Magnetization steps of spins 3/2 on a ring of 6 with one edge capped

All 7 sites have spin s = 3/2. H = Σ J Sᵢ·Sⱼ over 8 bonds:
J = 1 on 1–2, 1–6, 1–7, 2–3, 2–7, 3–4, 4–5, 5–6
Bound the lowest energy E(S) of each total spin. With M the total Sᶻ, which M are provably the ground state's in H − hM?

Bounds on E(S) are rounded outwards (lower ones down, upper ones up), and the largest ε is rounded up. Gaps, steps and percentages come from the printed numbers.

The polarized state has E(21/2) = 8×2.25 = 18. A magnon Σ uᵢS⁻ᵢ lowers this by ε if εuᵢ = Σⱼ J sⱼ(uᵢ − uⱼ). Here Σⱼ J sⱼ is 4.5 on {1,2} and 3 on {3…7}, which leads to ε(ε³ − (21/2)ε² + (63/2)ε − 189/8)(ε³ − (27/2)ε² + 54ε − 459/8) = 0. The largest ε is the top root of ε³ − (27/2)ε² + 54ε − 459/8, just under 6.7982. With each spin split into 2s spins 1/2, magnons are bosons whose hard cores and SᶻSᶻ repulsion (J > 0) only raise the energy, so E(21/2 − k) ≥ 18 − 6.7982k, and ε is the saturation field.

For S = 5/2, split H − (1/3)M into solvable pieces, whose minima add up to a lower bound. S(A) sums the spins on the sites A, and a ⊗ b → c gives the sizes of two spins and of their sum. M′ is a piece's own M:
  (1/3) S₁·S₆ − (1/3)M′ is least at 3/2 ⊗ 3/2 → 0: (1/3)×(−15/4) − (1/3)×0 = −5/4; likewise S₂·S₃
  (1/3) S₄·S₅ − (1/3)M′ is least at 3/2 ⊗ 3/2 → 0: (1/3)×(−15/4) − (1/3)×0 = −5/4
  (2/3) S₃·S(2,4) is least at 3/2 ⊗ 3 → 3/2: (2/3)×(−6) = −4; likewise S₆·S(1,5)
  (1/3) S₄·S(3,5) is least at 3/2 ⊗ 3 → 3/2: (1/3)×(−6) = −2; likewise S₅·S(4,6)
  (1/2) S(1,2,7)² is least at spin 1/2: (1/2)×(3/4) = 3/8
Bonds in several pieces get their full J: 2/3 + 1/3 = 1 on 1–6, 3–4; 3×1/3 = 1 on 4–5 (and bonds equivalent by symmetry). The pieces' fields total 1/3 on 1…6; 0 on 7. The field missing on single spins costs at most (1/3)×(3/2) = 1/2. Subtract the squares' s(s+1) terms, 45/8. The sum is −2×5/4 − 5/4 − 2×4 − 2×2 + 3/8 − 1/2 − 45/8 = −43/2, so at M = S, E(S) ≥ −43/2 + (1/3)S.

A moment bound minimizes ⟨H⟩ requiring only ⟨O†O⟩ ≥ 0 for spin polynomials O of a given degree (at degree 3, scalars and vectors on connected sites), and that S² acts as S(S+1) in the moments used. From degree 2 it also uses two facts about a sector's lowest state: ⟨[H, Sᵢ·Sⱼ×Sₖ]⟩ = 0, and ⟨[O, [H, O]]⟩ ≥ 0 for O = Σ c Sᵢ·Sⱼ. At S = 5/2 the sizes are 12 (<0.1 s), 135 (<0.1 s) and 429 (0.2 s) moments. Certified bounds on E(S), with the pieces retuned for each S:
S | multiplets | magnons ≥ | pieces ≥ | degree 1 ≥ | degree 2 ≥ | degree 3 ≥ | trial ≤
19/2 | 6 | 11.201 | 10.500 | 3.616 | 11.093 | 11.201 | 11.202
17/2 | 21 | 4.403 | 4.000 | −2.169 | 4.958 | 5.148 | 5.172
15/2 | 56 | −2.395 | −2.000 | −7.278 | −0.465 | −0.247 | −0.208
13/2 | 119 | −9.193 | −7.000 | −11.714 | −5.197 | −4.980 | −4.926
11/2 | 210 | −15.991 | −11.500 | −15.478 | −9.243 | −9.041 | −8.978
9/2 | 315 | −22.790 | −15.500 | −18.568 | −12.607 | −12.419 | −12.349
7/2 | 400 | −29.588 | −18.500 | −20.980 | −15.283 | −15.101 | −15.027
5/2 | 426 | −36.386 | −20.667 | −22.707 | −17.264 | −17.082 | −17.004
3/2 | 364 | −43.184 | −21.000 | −23.739 | −18.528 | −18.347 | −18.274
1/2 | 210 | −49.982 | −21.000 | −24.042 | −18.938 | −18.841 | −18.804

Relative to the spectrum's width, about 18 + 18.804 = 36.804, the worst gaps to the trial energies are 85% for magnons (at S = 1/2), 10% for pieces (at S = 5/2), 21% for degree 1 (at S = 19/2), 0.74% for degree 2 (at S = 13/2) and 0.21% for degree 3 (at S = 5/2).

M = S is lowest wherever its trial energy − hS is below the lower bound − hS′ of every other spin S′. That proves these steps below saturation:
  M = 1/2 between h = 0 and −18.347 + 18.804 = 0.457
  M = 3/2 between h = −18.274 + 18.841 = 0.567 and −17.082 + 18.274 = 1.192
  M = 5/2 between h = −17.004 + 18.347 = 1.343 and −15.101 + 17.004 = 1.903
  M = 7/2 between h = −15.027 + 17.082 = 2.055 and −12.419 + 15.027 = 2.608
  M = 9/2 between h = −12.349 + 15.101 = 2.752 and −9.041 + 12.349 = 3.308
  M = 11/2 between h = −8.978 + 12.419 = 3.441 and −4.98 + 8.978 = 3.998
  M = 13/2 between h = −4.926 + 9.041 = 4.115 and −0.247 + 4.926 = 4.679
  M = 15/2 between h = −0.208 + 4.98 = 4.772 and 5.148 + 0.208 = 5.356
  M = 17/2 between h = 5.172 + 0.247 = 5.419 and 11.201 − 5.172 = 6.029
  M = 19/2 between h = 11.202 − 5.148 = 6.054 and 18 − 11.202 = 6.798
The widest of these, at 19/21 of the full M, spans 11% of the saturation field.